Casimir bounds for Fe₈ as an 8-site fragment of the kagome lattice

All 8 sites are Fe³⁺ (s = 5/2). H = Σ J Sᵢ·Sⱼ over 10 bonds (model values, cm⁻¹):
J = 40 on 1–2, 1–3, 2–4, 3–5, 3–6, 4–7, 4–8, 5–6, 6–7, 7–8
Bound E₀, the lowest of its 1,679,616 energies, by splitting H into solvable pieces.

Bounds, including those in the coupled state's steps, are rounded outwards (lower ones down, upper ones up). Gaps, the slack and its shares come from the printed numbers.

If H is a sum of pieces, E₀ is at least the sum of their lowest eigenvalues. S(A) sums the spins on the sites A, so S(A)² = Σ s(s+1) + 2Σ Sᵢ·Sⱼ. Two such spins of sizes a and b, coupled to c (written a ⊗ b → c), have S(A)·S(B) = [c(c+1) − a(a+1) − b(b+1)]/2. Images are under (1 2)(3 4)(5 8)(6 7).

Minimizing each bond, E₀ ≥ −10×40×(5/2)×(5/2 + 1) = −3500. That would need S₃·S(1,5,6) = −3×8.75 = −26.25, below its minimum −21.25.

A star is a site with some of its neighbours. A linear program shares the couplings among stars:
  20 S₃·S(1,5,6) ≥ −20×(5/2)×(15/2 + 1) = −425; likewise S₄·S(2,7,8)
  20 S₆·S(3,5,7) ≥ −20×(5/2)×(15/2 + 1) = −425; likewise S₇·S(4,6,8)
  20 S₁·S(2,3) ≥ −20×(5/2)×(5 + 1) = −300; likewise S₂·S(1,4)
  20 S₅·S(3,6) ≥ −20×(5/2)×(5 + 1) = −300; likewise S₈·S(4,7)
Pairs in several pieces get their full J: 2×20 = 40 on 1–2, 1–3, 3–5, 3–6, 5–6, 6–7 (and pairs equivalent by symmetry). So E₀ ≥ −2×425 − 2×425 − 2×300 − 2×300 = −2900. No weights do better: ⟨Sᵢ·Sⱼ⟩ = −8.75 on 1–2, 3–5, 4–8, 6–7; −6.25 on 1–3, 2–4, 3–6, 4–7, 5–6, 7–8 obeys all such inequalities at this energy. But it makes S(3,5,6)² = 26.25 + 2×(−8.75 − 2×6.25) = −16.25, below its minimum 0.75.

Adding triangles:
  20 S₁·S(2,3) ≥ −20×(5/2)×(5 + 1) = −300; likewise S₂·S(1,4)
  20 S(3,5,6)² ≥ 20×(1/2)×(3/2) = 15; likewise S(4,7,8)²
  20 S₁·S₃ ≥ −20×(5/2)×(5/2 + 1) = −175; likewise S₂·S₄
  40 S₆·S₇ ≥ −40×(5/2)×(5/2 + 1) = −350
Pairs in several pieces get their full J: 2×20 = 40 on 1–2, 1–3 (and pairs equivalent by symmetry). Subtract the squares' s(s+1) terms, 120×8.75 = 1050. So E₀ ≥ −2×300 + 2×15 − 2×175 − 350 − 1050 = −2320.

S(A)², S(B)² and S(A)·S(B) commute, so mixed pieces are solvable too, bonded or not:
  20 S₃·S(1,5,6) + 5 S(1,5,6)² is least at 5/2 ⊗ 9/2 → 2: 20×(−13.75) + 5×24.75 = −151.25 [2 images]
  20 S₆·S(3,5,7) + 5 S(3,5,7)² is least at 5/2 ⊗ 9/2 → 2: 20×(−13.75) + 5×24.75 = −151.25 [2 images]
  20 S₁·S(2,3) ≥ −20×(5/2)×(5 + 1) = −300; likewise S₂·S(1,4)
  −10 S₁·S(5,6) + 5 S(5,6)² is least at 5/2 ⊗ 2 → 9/2: −10×5 + 5×6 = −20 [2 images]
  −10 S₆·S(4,8) + 5 S(4,8)² is least at 5/2 ⊗ 2 → 9/2: −10×5 + 5×6 = −20 [2 images]
Pairs in several pieces get their full J: 2×20 = 40 on 1–2, 1–3, 3–6, 6–7; 10 − 10 = 0 on 1–5, 1–6, 3–7, 5–7; 20 + 2×10 = 40 on 3–5, 5–6 (and pairs equivalent by symmetry). Subtract the squares' s(s+1) terms, 100×8.75 = 875. So E₀ ≥ −2×151.25 − 2×151.25 − 2×300 − 2×20 − 2×20 − 875 = −2160.

Any state's mean energy bounds E₀ from above. A collinear state with 2, 3, 7 down frustrates 4–8, 5–6 and gives −8×250 + 2×250 = −1500. In a coupled state Sᵢ acts as gᵢS(A) (projection theorem), with g = 1 at first. Joining A to B adds the energy K times the product S(A)·S(B), where K = Σ J gᵢgⱼ over the bonds between them:
  S₅ with S₆, 5/2 ⊗ 5/2 → 3: product (12 − 8.75 − 8.75)/2 = −2.75, K = 40, energy −110; g scales by 1/2 and 1/2.
  S₁ with S(5,6), 5/2 ⊗ 3 → 11/2: product (35.75 − 8.75 − 12)/2 = 7.5, K = 0, energy 0; g scales by (8.75 + 7.5)/35.75 = 5/11 and 6/11.
  S(1,5,6) with S₃, 11/2 ⊗ 5/2 → 3: product (12 − 35.75 − 8.75)/2 = −16.25, K = 40×(5/11) + 2×40×(3/11) = 40, energy −650; g scales by (35.75 − 16.25)/12 = 13/8 and −5/8.
  S(1,3,5,6) with S₄, 3 ⊗ 5/2 → 11/2: product (35.75 − 12 − 8.75)/2 = 7.5, K = 0, energy 0; g scales by (12 + 7.5)/35.75 = 6/11 and 5/11.
  S(1,3,4,5,6) with S₂, 11/2 ⊗ 5/2 → 3: product (12 − 35.75 − 8.75)/2 = −16.25, K = 40×(195/484) + 40×(5/11) = 4150/121, energy < −557.33; g scales by (35.75 − 16.25)/12 = 13/8 and −5/8.
  S(1…6) with S₈, 3 ⊗ 5/2 → 7/2: product (15.75 − 12 − 8.75)/2 = −2.5, K = 40×(65/88) = 325/11, energy −1625/22; g scales by (12 − 2.5)/15.75 = 38/63 and 25/63.
  S(1…6,8) with S₇, 7/2 ⊗ 5/2 → 1: product (2 − 15.75 − 8.75)/2 = −11.25, K = 40×(1235/2772) + 40×(3211/13552) + 40×(25/63) > 43.1716, energy < −485.68.
So E₀ ≤ −110 − 650 − 557.33 − 1625/22 − 485.68 < −1876.8, with S = 1.

method | certified E₀ | relative gap to −2078.6
10 bonds | ≥ −3500.0 | 68%
+ 20 stars | ≥ −2900.0 | 40%
+ 2 triangles | ≥ −2320.0 | 12%
10 pieces as above | ≥ −2160.0 | 3.9%
SDP, ⟨O†O⟩ ≥ 0 for O linear in the spins (16 moments, <0.1 s) | ≥ −2450.1 | 18%
SDP, O quadratic (230 moments, <0.1 s) | ≥ −2107.9 | 1.4%
collinear | ≤ −1500.0 | 28%
coupled | ≤ −1876.8 | 9.7%
matrix-product state (80 multiplets kept, S = 0, 0.7 s) | ≤ −2078.6 | 0

Uncertified ⟨Sᵢ·Sⱼ⟩, averaged over images, in the matrix-product state (coupled state in brackets): −7.32 (−6.55) on 1–2, −7.22 (−7.39) on 1–3, −4.27 (−3.14) on 3–5, −2.86 (−4.72) on 3–6, −4.36 (−3.61) on 5–6, −7.21 (−2.67) on 6–7. The last split's slack, −2078.6 + 2160 = 81.4, divides among its pieces by how far their means in that state (from unrounded correlations) exceed their minima:
piece | mean | minimum | share with images
20 S₁·S(2,3) | −290.9 | −300 | 22%
20 S₃·S(1,5,6) + 5 S(1,5,6)² | −143.2 | −151.25 | 20%
20 S₆·S(3,5,7) + 5 S(3,5,7)² | −143.2 | −151.25 | 20%
−10 S₆·S(4,8) + 5 S(4,8)² | −12.2 | −20 | 19%
−10 S₁·S(5,6) + 5 S(5,6)² | −12.4 | −20 | 19%